The saturation field of a Heisenberg magnet on an infinite decorated chain of four sites per cell

Site i has spin sᵢ and spin vector Sᵢ (ħ = 1). H is the sum of h over all shifts of the site numbers by multiples of 4. When −BΣᵢ Sᵢᶻ is added, the fully polarized state is a ground state exactly when B ≥ B*. Enclose B* for
  (a) h = S₁·S₃ + S₁·S₄ + S₂·S₄ + S₃·S₄ + S₃·S₅ + S₄·S₆ + S₄·S₇ + S₄·S₈, with all spins 1/2
  (b) h = S₁·S₃ + S₁·S₄ + S₂·S₄ + S₃·S₄ + S₃·S₅ + S₄·S₆ + S₄·S₇ + S₄·S₈, with spin 1/2 on sites 1 and 4; 5/2 on sites 2 and 3
  (c) h = S₁·S₃ + S₁·S₄ + S₂·S₄ + S₃·S₄ + S₃·S₅ + S₄·S₆ + S₄·S₇ + S₄·S₈, with spin 3/2 on sites 1, 2 and 4; 1/2 on site 3
  (d) h = S₁·S₃ + S₁·S₄ + S₂·S₄ + S₃·S₄ + S₃·S₅ + S₄·S₆ + S₄·S₇ + S₄·S₈, with spin 1 on sites 1 and 2; 2 on sites 3 and 4

Bounds are rounded outwards (lower ones down, upper ones up). Percentages come from the rounded numbers as printed.

(a) Put nᵢ = sᵢ − Sᵢᶻ ≥ 0 and let J be the couplings. Counted from the polarized state, the energy is Σ Jnᵢnⱼ + Σ (B − Σⱼ Jsⱼ)nᵢ plus the transverse exchange. With |A|² = A†A, that exchange is the cross part of W/2, where
  W = |S₁⁺ + S₃⁺|² + (1/4)|4S₁⁺ + S₄⁺|² + |S₃⁺ + S₅⁺|² + (1/2)|S₄⁺ + 2S₆⁺ + S₈⁺|² + (1/2)|S₄⁺ + 2S₇⁺ + S₈⁺|² + translates.
The rest of W is Σ κᵢSᵢ⁻Sᵢ⁺, and Sᵢ⁻Sᵢ⁺ = nᵢ(2sᵢ + 1 − nᵢ) ≤ 2sᵢnᵢ. Both W and Σ Jnᵢnⱼ are nonnegative and can be dropped. So no number of flips lowers the energy once B ≥ Σⱼ Jsⱼ + κᵢsᵢ at every site:
site | Σⱼ Jsⱼ | κᵢ | field
1 | 3/2 | 1 + 4 + 1 = 6 | 9/2
2 | 1 | 2 | 2
3 | 2 | 1 + 1 + 2 = 4 | 4
4 | 7/2 | 1/4 + 1/2 + 1/2 + 1/2 + 1/2 = 9/4 | 37/8
So B* ≤ 37/8.

One magnon, made by Σ uᵢSᵢ⁻, lowers the energy if B < Σ Jsᵢsⱼ(uᵢ − uⱼ)²/Σ sᵢuᵢ². With u = (−1, 0, 0, 5), changing sign from cell to cell,
  B* ≥ [(1/2)·1² + (1/4)·6² + 5² + (1/4)·10²]/[(1/2)·1² + (1/2)·5²] = 119/26 ≥ 4.5769.

Hence 4.5769 ≤ B* ≤ 4.625, a gap of 1.1% of the lower bound.

(b) Now
  W = |S₁⁺ + S₃⁺|² + (1/4)|4S₁⁺ + S₄⁺|² + |S₃⁺ + S₅⁺|² + (1/2)|S₄⁺ + 2S₆⁺ + S₈⁺|² + (1/2)|S₄⁺ + 2S₇⁺ + S₈⁺|² + translates.
It is enough that B reach these fields:
site | Σⱼ Jsⱼ | κᵢ | field
1 | 11/2 | 1 + 4 + 1 = 6 | 17/2
2 | 1 | 2 | 6
3 | 2 | 1 + 1 + 2 = 4 | 12
4 | 23/2 | 1/4 + 1/2 + 1/2 + 1/2 + 1/2 = 9/4 | 101/8
So B* ≤ 101/8.

With u = (−1, 0, 0, 8), changing sign from cell to cell,
  B* ≥ [(5/2)·1² + (1/4)·9² + 5·8² + (1/4)·16²]/[(1/2)·1² + (1/2)·8²] = 1627/130 ≥ 12.5153.

Hence 12.5153 ≤ B* ≤ 12.625, a gap of 0.88% of the lower bound.

(c) Now
  W = |S₁⁺ + S₃⁺|² + (1/4)|4S₁⁺ + S₄⁺|² + |S₃⁺ + S₅⁺|² + (1/2)|S₄⁺ + 2S₆⁺ + S₈⁺|² + (1/2)|S₄⁺ + 2S₇⁺ + S₈⁺|² + translates.
It is enough that B reach these fields:
site | Σⱼ Jsⱼ | κᵢ | field
1 | 5/2 | 1 + 4 + 1 = 6 | 23/2
2 | 3 | 2 | 6
3 | 6 | 1 + 1 + 2 = 4 | 8
4 | 17/2 | 1/4 + 1/2 + 1/2 + 1/2 + 1/2 = 9/4 | 95/8
So B* ≤ 95/8.

With u = (−1, 0, 0, 6), changing sign from cell to cell,
  B* ≥ [(3/2)·1² + (9/4)·7² + 6·6² + (9/4)·12²]/[(3/2)·1² + (3/2)·6²] = 869/74 ≥ 11.7432.

Hence 11.7432 ≤ B* ≤ 11.875, a gap of 1.1% of the lower bound.

(d) Now
  W = |S₁⁺ + S₃⁺|² + (1/4)|4S₁⁺ + S₄⁺|² + |S₃⁺ + S₅⁺|² + (1/2)|S₄⁺ + 2S₆⁺ + S₈⁺|² + (1/2)|S₄⁺ + 2S₇⁺ + S₈⁺|² + translates.
It is enough that B reach these fields:
site | Σⱼ Jsⱼ | κᵢ | field
1 | 6 | 1 + 4 + 1 = 6 | 12
2 | 4 | 2 | 6
3 | 6 | 1 + 1 + 2 = 4 | 14
4 | 11 | 1/4 + 1/2 + 1/2 + 1/2 + 1/2 = 9/4 | 31/2
So B* ≤ 31/2.

With u = (−1, 0, 0, 4), changing sign from cell to cell,
  B* ≥ [4·1² + 2·5² + 12·4² + 4·8²]/[1² + 2·4²] = 502/33 ≥ 15.2121.

Hence 15.2121 ≤ B* ≤ 15.5, a gap of 1.9% of the lower bound.